Low levels of a power-law potential in two dimensions, bounded by tangent power laws

In the continuum in two dimensions, H = −∇² + V(r) (ħ = 1, mass ½), with V(r) = r^(1/8). A level (n,ℓ) has n radial nodes and angular momentum ℓ. Bound (0,0), (0,1), (1,0), (0,2), (1,1), (0,3), (2,0), (0,4) and (1,3), with errors relative to each level's kinetic energy.

Bounds are rounded outwards (lower ones down, upper ones up). Errors and gaps come from the printed numbers.

Here V′ = 0.125/r^(7/8) is positive, and V″ = −0.109375/r^(15/8). If V is a convex function of h(r), each tangent c + a h lies below V and bounds every level from below, by min–max. Concavity gives upper bounds. Any contact radius t is valid. The tables round the best t, and give the tangent's a and c, the level in the potential a h, and the bound that results. Errors are measured from the middle of the node count's intervals, in the last table.

For h = −1/r, rV″ + 2V′ = 0.140625/r^(7/8) is positive, so V is convex in h. Then a = 0.125t^(9/8) and c = 1.125t^(1/8). The Coulomb levels give E ≥ c − 0.25a²/N², with N = n + ℓ + 0.5. This is best where t³V′ = 0.125t^(17/8) equals 2N².
level | N | t | a | c | level of a h | lower | error
(0,0) | 0.5 | 1.92 | 0.26039 | 1.22058 | −0.06780 | 1.1527 | 79%
(0,1) | 1.5 | 5.4 | 0.8334 | 1.38900 | −0.07717 | 1.3118 | 29%
(1,0) | 1.5 | 5.4 | 0.8334 | 1.38900 | −0.07717 | 1.3118 | 86%
(0,2) | 2.5 | 8.7 | 1.4252 | 1.47432 | −0.08125 | 1.3930 | 18%
(1,1) | 2.5 | 8.7 | 1.4252 | 1.47432 | −0.08125 | 1.3930 | 53%
(0,3) | 3.5 | 12 | 2.0464 | 1.53479 | −0.08546 | 1.4493 | 13%
(2,0) | 2.5 | 8.7 | 1.4252 | 1.47432 | −0.08125 | 1.3930 | 87%
(0,4) | 4.5 | 15.2 | 2.6698 | 1.58082 | −0.08800 | 1.4928 | 10%
(1,3) | 4.5 | 15.2 | 2.6698 | 1.58082 | −0.08800 | 1.4928 | 30%

For h = r², rV″ − V′ = −0.234375/r^(7/8) is negative, so V is concave in h. Then a = 0.0625/t^(15/8) and c = 0.9375t^(1/8). The oscillator gives E ≤ c + M√a, with M = 4n + 2ℓ + 2. This is best where t³V′ = 0.125t^(17/8) equals 0.5M².
level | M | t | a | c | level of a h | upper | error
(0,0) | 2 | 3.7 | 0.0053765 | 1.10407 | 0.14665 | 1.2508 | 59%
(0,1) | 4 | 7.1 | 0.0015841 | 1.19778 | 0.15920 | 1.3570 | 28%
(1,0) | 6 | 10.4 | 0.00077436 | 1.25632 | 0.16696 | 1.4233 | 52%
(0,2) | 6 | 10.4 | 0.00077436 | 1.25632 | 0.16696 | 1.4233 | 19%
(1,1) | 8 | 13.6 | 0.00046827 | 1.29916 | 0.17312 | 1.4723 | 41%
(0,3) | 8 | 13.6 | 0.00046827 | 1.29916 | 0.17312 | 1.4723 | 14%
(2,0) | 10 | 16.8 | 0.000315083 | 1.33394 | 0.17751 | 1.5115 | 51%
(0,4) | 10 | 16.8 | 0.000315083 | 1.33394 | 0.17751 | 1.5115 | 11%
(1,3) | 12 | 19.9 | 0.00022937 | 1.36247 | 0.18174 | 1.5443 | 28%

For h = ln r, rV″ + V′ = 0.015625/r^(7/8) is positive, so V is convex in h. Then a = 0.125t^(1/8) and c = t^(1/8) (1 − 0.125 ln(t)). By scaling, E ≥ c + a[ε − ½ ln a], where ε is a node-count bound for −∇² + ln r.
level | ε | t | a | c | level of a h | lower | error
(0,0) | 0.5265 | 2.7 | 0.14152 | 0.99162 | 0.21287 | 1.2044 | 6.2%
(0,1) | 1.3861 | 6.1 | 0.15670 | 0.97026 | 0.36242 | 1.3326 | 2.7%
(1,0) | 1.6612 | 7.9 | 0.16185 | 0.96028 | 0.41624 | 1.3765 | 6.0%
(0,2) | 1.8443 | 9.4 | 0.165406 | 0.95262 | 0.45387 | 1.4064 | 1.7%
(1,1) | 2.0094 | 11 | 0.16869 | 0.94501 | 0.48907 | 1.4340 | 4.3%
(0,3) | 2.1578 | 12.7 | 0.171746 | 0.93746 | 0.52188 | 1.4593 | 1.2%
(2,0) | 2.1771 | 12.9 | 0.17208 | 0.93660 | 0.52605 | 1.4626 | 6.0%
(0,4) | 2.3962 | 15.9 | 0.1766382 | 0.924468 | 0.576375 | 1.50084 | 0.95%
(1,3) | 2.4881 | 17.3 | 0.17851 | 0.91921 | 0.59795 | 1.5171 | 2.6%

For h = √r, rV″ + V′/2 = −0.046875/r^(7/8) is negative, so V is concave in h. Then a = 0.25/t^(3/8) and c = 0.75t^(1/8). By scaling, E ≤ c + ε a^(4/5), where ε is a node-count bound for −∇² + √r.
level | ε | t | a | c | level of a h | upper | error
(0,0) | 1.5158 | 3 | 0.165584 | 0.86040 | 0.35963 | 1.2201 | 16%
(0,1) | 2.0863 | 6.4 | 0.12463 | 0.94588 | 0.39434 | 1.3403 | 7.1%
(1,0) | 2.3828 | 8.8 | 0.11060 | 0.98429 | 0.40935 | 1.3937 | 15%
(0,2) | 2.4886 | 9.7 | 0.106635 | 0.99634 | 0.41522 | 1.4116 | 4.5%
(1,1) | 2.7078 | 11.8 | 0.0990796 | 1.02105 | 0.42599 | 1.4471 | 11%
(0,3) | 2.8119 | 12.9 | 0.095823 | 1.03249 | 0.43070 | 1.4632 | 3.3%
(2,0) | 2.9281 | 14.2 | 0.092434 | 1.04495 | 0.43576 | 1.4808 | 15%
(0,4) | 3.0875 | 16.1 | 0.088182 | 1.06149 | 0.44250 | 1.5040 | 2.6%
(1,3) | 3.2421 | 18.1 | 0.084394 | 1.07714 | 0.44862 | 1.5258 | 7.1%

A validated node count gives the true levels. They are shown with the gap between the best bounds above and the uncertified kinetic energy and mean radius:
level | E between | envelope gap | ⟨T⟩ | ⟨r⟩
(0,0) | 1.20877 and 1.20878 | 22% | 0.0711 | 3.34
(0,1) | 1.33470 and 1.33471 | 9.8% | 0.0785 | 6.73
(1,0) | 1.38136 and 1.38137 | 21% | 0.0813 | 9.36
(0,2) | 1.40784 and 1.40785 | 6.3% | 0.0828 | 10.0
(1,1) | 1.43764 and 1.43765 | 15% | 0.0846 | 12.6
(0,3) | 1.46035 and 1.46036 | 4.5% | 0.0859 | 13.2
(2,0) | 1.46779 and 1.46780 | 21% | 0.0863 | 15.2
(0,4) | 1.501676 and 1.501677 | 3.6% | 0.0883 | 16.4
(1,3) | 1.51946 and 1.51947 | 9.7% | 0.0894 | 18.9

Of the eight steps between these levels in order of energy, the envelopes prove (0,0) < (0,1), (0,1) < (1,0), (1,0) < (0,2), (0,2) < (1,1), (1,1) < (0,3), (2,0) < (0,4) and (0,4) < (1,3).